Randomly cut springs in a harmonic Union Jack lattice: the zero-point energy

Atoms of mass 1 on the infinite Union Jack lattice (a square lattice of A sites, with a B site in every square joined to its corners) have one displacement x each. An A site (1/2 of all) has 4 square bonds and 4 diagonal bonds, and a B site has 4 diagonal bonds. A bond costs ½K(x_i − x_j)², with K = 2 (square) and 1 (diagonal). Independently, with probability 2/3, each diagonal bond is removed.
Bound the quantum ground-state energy per atom, e, with ħ = 1.

Bounds and ranges, including those in percent, are rounded outwards (lower ends down, upper ends up). Gaps and other percentages come from the printed bounds.

Let ξ = 1 or 0 be the factor on a diagonal bond's stiffness, so that ξ_k = ⟨ξᵏ⟩ = 1/3 for every k ≥ 1. With D the force-constant matrix in mass-weighted coordinates, e = ½ tr √D per atom. This is 1.3281 to 1.3282 if every ξ = 1, and 0.6774 to 0.6793 if every ξ = 0. It is jointly concave in the ξ's and, as a trace norm, jointly convex in their square roots. By Jensen's inequality, the uniform crystal with ξ = 1/3 gives e ≤ 1.023, and that with ξ = 1/9 = ⟨√ξ⟩² gives e ≥ 0.864. Raising one ξ lowers D^(−1/2), and with it the slope of e in any other, so e is also concave in the probability. Two pure domains thus give e ≥ 1/3 × 1.3281 + 2/3 × 0.6774 ≥ 0.894.

At most μ₀ = 1 mode per atom can have ω > 0. The moments μ_k = tr Dᵏ per atom are sums over closed walks on the springs. Staying on one has the weight K(1/m_i + 1/m_j), and stepping to another at the same atom ±K/m. Using one diagonal bond j times brings a factor ξ_j:
μ₁ = 4 + 4ξ₁ = 16/3
μ₂ = 40 + 32ξ₁ + 8ξ₂ + 12ξ₁² = 164/3
μ₃ = 448 + 480ξ₁ + 96ξ₂ + 120ξ₁² + 16ξ₃ + 72ξ₁ξ₂ + 24ξ₁³ = 6008/9
μ₄ = 5408 + 7168ξ₁ + 1536ξ₂ + 2496ξ₁² + 256ξ₃ + 1024ξ₁ξ₂ + 128ξ₁³ + 32ξ₄ + 192ξ₁ξ₃ + 108ξ₂² + 312ξ₁²ξ₂ + 32ξ₁⁴ = 716564/81

Now 2e sums ω over the modes, and μ_k sums ω²ᵏ. By Hölder's inequality, e ≤ ½√(μ₀μ₁) ≤ 1.1548 and e ≥ ½√(μ₁³/μ₂) ≥ 0.8329. Polynomials that are nonnegative for ω ≥ 0 and have no odd power beyond ω, summed over the modes, do better:
(ω − 1.5)²(ω − 3.5)²(ω² + 10ω + 30.25) = ω⁶ − 34.25ω⁴ + 576.4375ω² − 1312.5ω + 833.765625 ≥ 0, so 2625e ≤ 833.765625μ₀ + 576.4375μ₁ − 34.25μ₂ + μ₃, or e ≤ 1.0299.
ω(ω − 2)²(ω − 4)²(11ω³ + 132ω² + 556ω + 864) = 11ω⁸ − 456ω⁶ + 6576ω⁴ − 47360ω² + 55296ω ≥ 0, so 110592e ≥ 47360μ₁ − 6576μ₂ + 456μ₃ − 11μ₄, or e ≥ 0.9059.

Such polynomials with n double roots need the moments up to μ_2n, and the best roots are Gauss nodes. The moments are exact, from an expansion in the fluctuations of ξ with the listed number of terms.
n | μ_2n/μ_(2n−1) | terms | e ≥ | e ≤ | gap/upper bound | seconds from n − 1 to n
2 | 13.3 | 274 | 0.917 | 1.028 | 11% | 0.003
3 | 14.5 | 2170 | 0.955 | 1.007 | 5.2% | 0.008
4 | 15.3 | 16352 | 0.968 | 1.000 | 3.2% | 0.04
5 | 15.8 | 119224 | 0.9741 | 0.9951 | 2.1% | 0.4
6 | 16.1 | 850548 | 0.9765 | 0.9921 | 1.6% | 4
In all, 0.9765 ≤ e ≤ 0.9921.

The random mixture lies 9.0% to 11.0% above two pure domains. At other probabilities, with n = 5:
probability | μ₁ | μ₂ | e ≥ | e ≤ | excess over domains
0.1 | 7.6 | 85.72 | 1.2824 | 1.2866 | 1.5% to 1.9%
0.25 | 7 | 76.75 | 1.2138 | 1.2193 | 4.1% to 4.7%
0.5 | 6 | 63 | 1.0817 | 1.0933 | 7.7% to 9.1%
0.75 | 5 | 50.75 | 0.9118 | 0.9393 | 8.3% to 11.9%
0.9 | 4.4 | 44.12 | 0.780 | 0.821 | 4.8% to 10.6%